Lower bounds from spin-reflection positivity for a 12-site piece of the triangular lattice in the attractive Hubbard model

The sites, with one orbital each, lie on a triangular grid:

 1   2       3   4
   5   6   7   8
 9  10      11  12

The 19 nearest-neighbour bonds are 1–2, 3–4, 5–6–7–8, 9–10, 11–12, 1–5, 2–5, 2–6, 3–7, 3–8, 4–8, 5–9, 5–10, 6–10, 7–11, 8–11 and 8–12. The Hamiltonian is H = −t Σ hᵢⱼ + U Σ nᵢ↑nᵢ↓, where hᵢⱼ = Σσ (c†ᵢσ cⱼσ + h.c.) hops along a bond. Here t = −1 and U = −2, so energies are in units of |t|.

E(N) is the lowest energy of this finite lattice model with N electrons. We certify E(8) and its even neighbours.

Bounds are rounded outwards (lower ones down, upper ones up), unless marked ≈. Differences and percentages come from the printed numbers, and errors marked < are rounded up.

Every multiplet of 8 electrons has a state with four of each spin. Its amplitudes form a 495×495 matrix W, indexed by the up and down occupations a and b. H acts as L(W) = TW + WT + D∘W, where T is the one-body operator for four spinless fermions, ∘ multiplies entries and D(a, b) = −2a·b. So D is minus a Gram matrix.

Replacing a Hermitian W by |W| can't raise that term and changes no other, so some lowest state has W₀ ⪰ 0 (Lieb). If W ≻ 0 and L(W) ⪰ eW, then E(8) tr(W₀W) = tr(W₀L(W)) ≥ e tr(W₀W). This matrix form of Barta's bound needs only 495×495 factorizations for 245,025 amplitudes. The one-electron levels are −2.252, −1.618, −1.545, −1.449, −1 (twice), −0.280, 0.618, 1 (twice), 3.077 and 3.449. W = 1 has L(W) = 2T − 8, so the lowest four give e ≈ 2×(−6.864) − 8 = −21.728. The best determinant found gives −17.24883 and a converged Lanczos vector −17.78895. Errors below are measured from the latter, as shares of the correlation energy between the two, 0.54012.

The matrix exp(−βT) is a number-projected BCS state, and multiplying its entries by exp(−gD), a Gutzwiller factor, keeps it positive. With tr W² = 1 and δ = 10⁻⁷ added to the diagonal, the largest e and the Rayleigh quotient bracket E(8) (a dash is below −100):

β | g = 0 | g = 0.05 | g = 0.1 | g = 0.2 | g = 0.3
0.3 | [−19.3, −14.9] | [−19.4, −14.5] | [−19.6, −14.2] | [−19.9, −13.4] | [−20.1, −12.6]
0.5 | [−20.7, −16.2] | [−18.73, −16.1] | [−18.9, −15.8] | [−19.2, −15.2] | [−19.5, −14.4]
0.7 | [−66, −16.7] | [−21.0, −16.7] | [−18.50, −16.6] | [−18.78, −16.1] | [−19.1, −15.4]
1.5 | [–, −17.08] | [−49, −17.28] | [−24.8, −17.38] | [−18.29, −17.29] | [−18.53, −16.85]
3 | [–, −17.14] | [−61, −17.39] | [−36, −17.55] | [−25.6, −17.59] | [−24.0, −17.29]
10 | [–, −16.99] | [−99, −17.27] | [−98, −17.45] | [−82, −17.57] | [−66, −17.33]

The best lower bound here, at β = 1.5 and g = 0.2, errs by 93%, and the best upper bound, at β = 3 and g = 0.2, by 37%. The latter state's own lower bound is worse than that of W = 1. Lanczos vectors grown from W = 1 needn't be positive, so δ is tuned for their lower bounds.

steps | least eigenvalue of W | δ | E(8) ≥ | error | E(8) ≤ | error
4 | −0.03 | 0.1 | −19.66 | 346% | −15.983 | 334%
8 | −0.01 | 0.03 | −18.44 | 121% | −17.354 | 81%
12 | −0.01 | 0.3 | −19.78 | 369% | −17.709 | 15%
16 | −0.001 | 0.03 | −19.37 | 293% | −17.7826 | 1.2%
24 | −7×10⁻⁵ | 0.001 | −18.62 | 154% | −17.78892 | 0.0056%
32 | 9×10⁻⁸ | 3×10⁻⁵ | −17.810 | 3.9% | −17.78895 | <0.002%

After 81 Lanczos steps, W's eigenvalues begin 0.886, 0.253, 0.253, 0.127 and 0.118. With δ = 10⁻⁹ it proves −17.78896 ≤ E(8) ≤ −17.78895, in 1.7 s. Other sectors go the same way.

N | size of W | free electrons | E(N) ≥ | E(N) ≤ | E(N) − E(N − 2)
2 | 12 | −4.504 | −5.0675 | −5.0674 | –
4 | 66 | −7.740 | −9.4185 | −9.4184 | [−4.3511, −4.3509]
6 | 220 | −10.830 | −13.7268 | −13.7266 | [−4.3084, −4.3081]
8 | 495 | −13.728 | −17.7890 | −17.7889 | [−4.0624, −4.0621]
10 | 792 | −15.728 | −21.2752 | −21.2751 | [−3.4863, −3.4861]
12 | 924 | −17.728 | −24.7192 | −24.7191 | [−3.4441, −3.4439]

So at N = 8 the next pair costs 0.5758 to 0.5763 more than the last, against 0.898 for free electrons.